Weighted clusters for the spin-1/2 J–Q model on a bond-depleted square lattice, J = (1, 0.6, 0.3), Q = 5

Spins 1/2 sit on an infinite square lattice with 1/6 of its bonds removed. Its 2D cell has three sites (A1, A2, B), and A1(1,0) is A1 shifted by (1,0) cells. Each cell's five bonds form three symmetry classes:
class 1, J₁ = 1: A1–A1(1,0), A2–A2(1,0) (making chains)
class 2, J₂ = 0.6: A1–A2(0,1) (making dimers)
class 3, J₃ = 0.3: A1–B, A2–B (making three-site paths)
H = Σ J Sᵢ·Sⱼ − Q Σ R counts each bond once, with Q = 5 and ħ = 1. Each cell has a term R on the ring A1–A1(1,0)–A2(1,1)–A2(0,1). On a ring 1–2–3–4, R = Π₁₂Π₃₄ + Π₁₄Π₂₃, with the singlet projector Πᵢⱼ = 1/4 − Sᵢ·Sⱼ. Bound the ground-state energy per site, e.

Bounds are rounded outwards (lower ones down, upper ones up). Unless stated otherwise, gaps and percentages come from the printed numbers.

Let c₁, c₂, c₃ be the means of ⟨S·S⟩ over each class and r that of ⟨R⟩ over the rings. Then e = (2/3)c₁ + 0.2 c₂ + 0.2 c₃ − (5/3)r. One bond has S·S = −3/4, 1/4 at total spin 0, 1, with levels −0.75, 0.25 in class 1; −0.45, 0.15 in class 2; −0.225, 0.075 in class 3. R lies between 0 and 3/2. Term by term, e ≥ −(2/3) × 0.75 − (1/3) × 0.45 − (2/3) × 0.225 − (1/3) × 7.5 = −3.3000.

Any state bounds e from above. These repeat a unit along the given cell vectors, perhaps with commuting or disjoint gates on top, so that interval arithmetic can evaluate them on the infinite lattice.
optimized unit | repeated by | e ≤
six unentangled spins | (2,0) (1,−1) | −1.1 + 10⁻⁶
one 16-site and two 1-site clusters | (5,−1) (1,1) | −2.3900
one 16-site and two 1-site clusters joined by one 4-site gate | (5,−1) (1,1) | −2.4191

For Anderson's cluster bound, spread one cell's total couplings, 2 for c₁, 0.6 for c₂, 0.6 for c₃ and −5 for r, over the matching terms in a cluster, to make an operator W. Averaged over its symmetry copies, ⟨W⟩ = 3e in the ground state, so e ≥ λ/3 for its lowest eigenvalue λ. The weights can be tuned, and other terms added with weights that cancel over equivalent places, since neither changes that average. These are five of 38 clusters tried with tuned weights, each the best trade-off of bound and simplicity in its size range, except IV, picked as a weaker contrast:
I, A1 with its four neighbours and two further sites: A1, A2(0,1), B, A1(1,0), A1(−1,0), A2(1,1), A2(−1,1)
II, A1 with its four neighbours and five further sites: A1, A2(0,1), B, B(0,1), A1(1,0), A1(−1,0), A2(1,1), A2(−1,1), A1(2,0), A1(−2,0)
III, a class-2 bond with its six neighbours and four further sites: A1, A2(0,1), B, B(0,1), A1(1,0), A1(−1,0), A2(1,1), A2(−1,1), A1(2,0), A1(−2,0), A2(2,1), A2(−2,1)
IV, B with its two neighbours and ten further sites: B, A1, A2, A1(0,−1), A2(0,1), A1(1,0), A1(−1,0), A2(1,0), A2(−1,0), A1(1,−1), A1(−1,−1), A2(1,1), A2(−1,1)
V, a square with its eight neighbours and four further sites: A1, A1(1,0), A2(1,1), A2(0,1), A1(−1,0), A1(2,0), A2(−1,1), A2(2,1), B, B(1,0), B(0,1), B(1,1), A1(−2,0), A1(3,0), A2(−2,1), A2(3,1)

The table has certified lower bounds on e, with the number of free weights in brackets. The gap is from a row's best bound to the best trial state's energy, relative to 2.2108, that state's depth below the infinite-temperature energy −5/24.
cluster | sites | bonds by class | equal weights | tuned weights | added pair terms | added four-site terms | gap | seconds
I | 7 | 4+3+1 | −2.5342 | −2.4359 (2) | −2.4359 (4) | −2.4359 (12) | 0.76% | <0.1
II | 10 | 6+3+2 | −2.4850 | −2.4278 (4) | −2.4253 (12) | −2.4244 (84) | 0.24% | 0.9
III | 12 | 8+5+2 | −2.4867 | −2.4233 (4) | −2.4229 (7) | −2.4226 (55) | 0.16% | 2
IV | 13 | 8+6+2 | −2.5342 | −2.4357 (2) | −2.4354 (8) | not run | 0.74% | 0.7
V | 16 | 10+6+4 | −2.4716 | −2.4216 (6) | −2.4211 (16) | not run | 0.090% | 27
On V, tuned weights close 95% of the gap from −2.4716 and added pair terms 0.95%. The 12 sites of III beat the 13 of IV by 0.0128.

Number the sites of II from 1 to 10. Each row's terms share its weight evenly.
for | terms | equal weight | mean in a ground state of that W | tuned weight
c₁ | 1–5, 1–6 | 2/3 | −0.235 | 1.3
c₁ | 2–7, 2–8 | 2/3 | −0.235 | −0.4
c₁ | 5–9, 6–10 | 2/3 | −0.050 | 1.1
c₂ | 1–2 | 0.2 | −0.624 | 3.7
c₂ | 5–7, 6–8 | 0.4 | −0.684 | −3.1
c₃ | 1–3 | 0.3 | −0.038 | 0.2
c₃ | 2–4 | 0.3 | −0.033 | 0.4
r | 1–5–7–2, 6–1–2–8 | −5 | 1.338 | −5
Equal weights let c₁ be −0.235 on 2–7 but −0.050 on the equivalent 5–9. Tuning gives these two terms the weights −0.20 and 0.55, and both means become −0.175 in a mixture of the tuned W's lowest states. For total Sᶻ = 0, 1, 2, 3, 4, W's lowest levels are −7.2832, −7.2832, −7.2733, −5.7097, −3.3525, and no other sector goes below the least of them. With these rounded weights, interval Cholesky factorization proves W ≥ −7.2832, so e ≥ −2.4278.

That optimum still tells apart operators that the lattice makes equivalent. Added terms equalize the sets (a) and (b) in turn, each the best of up to four tried, using two of the eight further free weights.
set | added terms | mean just before its turn | weight
(a) | S·S on 3–7, 3–8 | −0.112 | −0.304
(a) | S·S on 4–5, 4–6 | −0.066 | 0.304
(b) | S·S on 3–5, 3–6 | 0.058 | −0.366
(b) | S·S on 4–7, 4–8 | 0.074 | 0.366
The eight earlier weights are now 1.354, −0.714, 1.36, 3.107, −2.507, 0.157, 0.443, −5. With this rounding, W ≥ −7.2771, so e ≥ −2.4257, a gain of 0.0021. With unrounded weights, the two steps bring 49% and 51% of the gain. The table's −2.4253 comes from a separate certificate, with all twelve free weights tuned to seven decimals.

The best lower bound is the table's entry for V with added pair terms, whose certificate isn't printed. So −2.4211 ≤ e ≤ −2.4191. Diagonalizing 18 sites with periods (3,1) (3,−1) gives an uncertified −2.4206.

Retuning cluster III, without added terms, at other values of Q gives these bounds, beside its uncertified means:
Q | e ≥ | c₁ | c₂ | c₃ | r
2 | −1.1345 | −0.23 | −0.63 | −0.08 | 1.26
3 | −1.5597 | −0.20 | −0.66 | −0.05 | 1.29
4 | −1.9903 | −0.18 | −0.67 | −0.04 | 1.30
6 | −2.8574 | −0.16 | −0.69 | −0.03 | 1.30
7 | −3.2922 | −0.16 | −0.69 | −0.02 | 1.31
9 | −4.1630 | −0.15 | −0.70 | −0.02 | 1.31
Used as a trial state at another Q, the original ground state has energy e + (−(1/3)r)(Q − 5), which can't be below that row's bound. Since e ≤ −2.4191, Q = 9 gives r ≤ (−4.1630 + 2.4191)/(−4/3) ≤ 1.308 and Q = 3 gives r ≥ (−1.5597 + 2.4191)/(2/3) ≥ 1.289.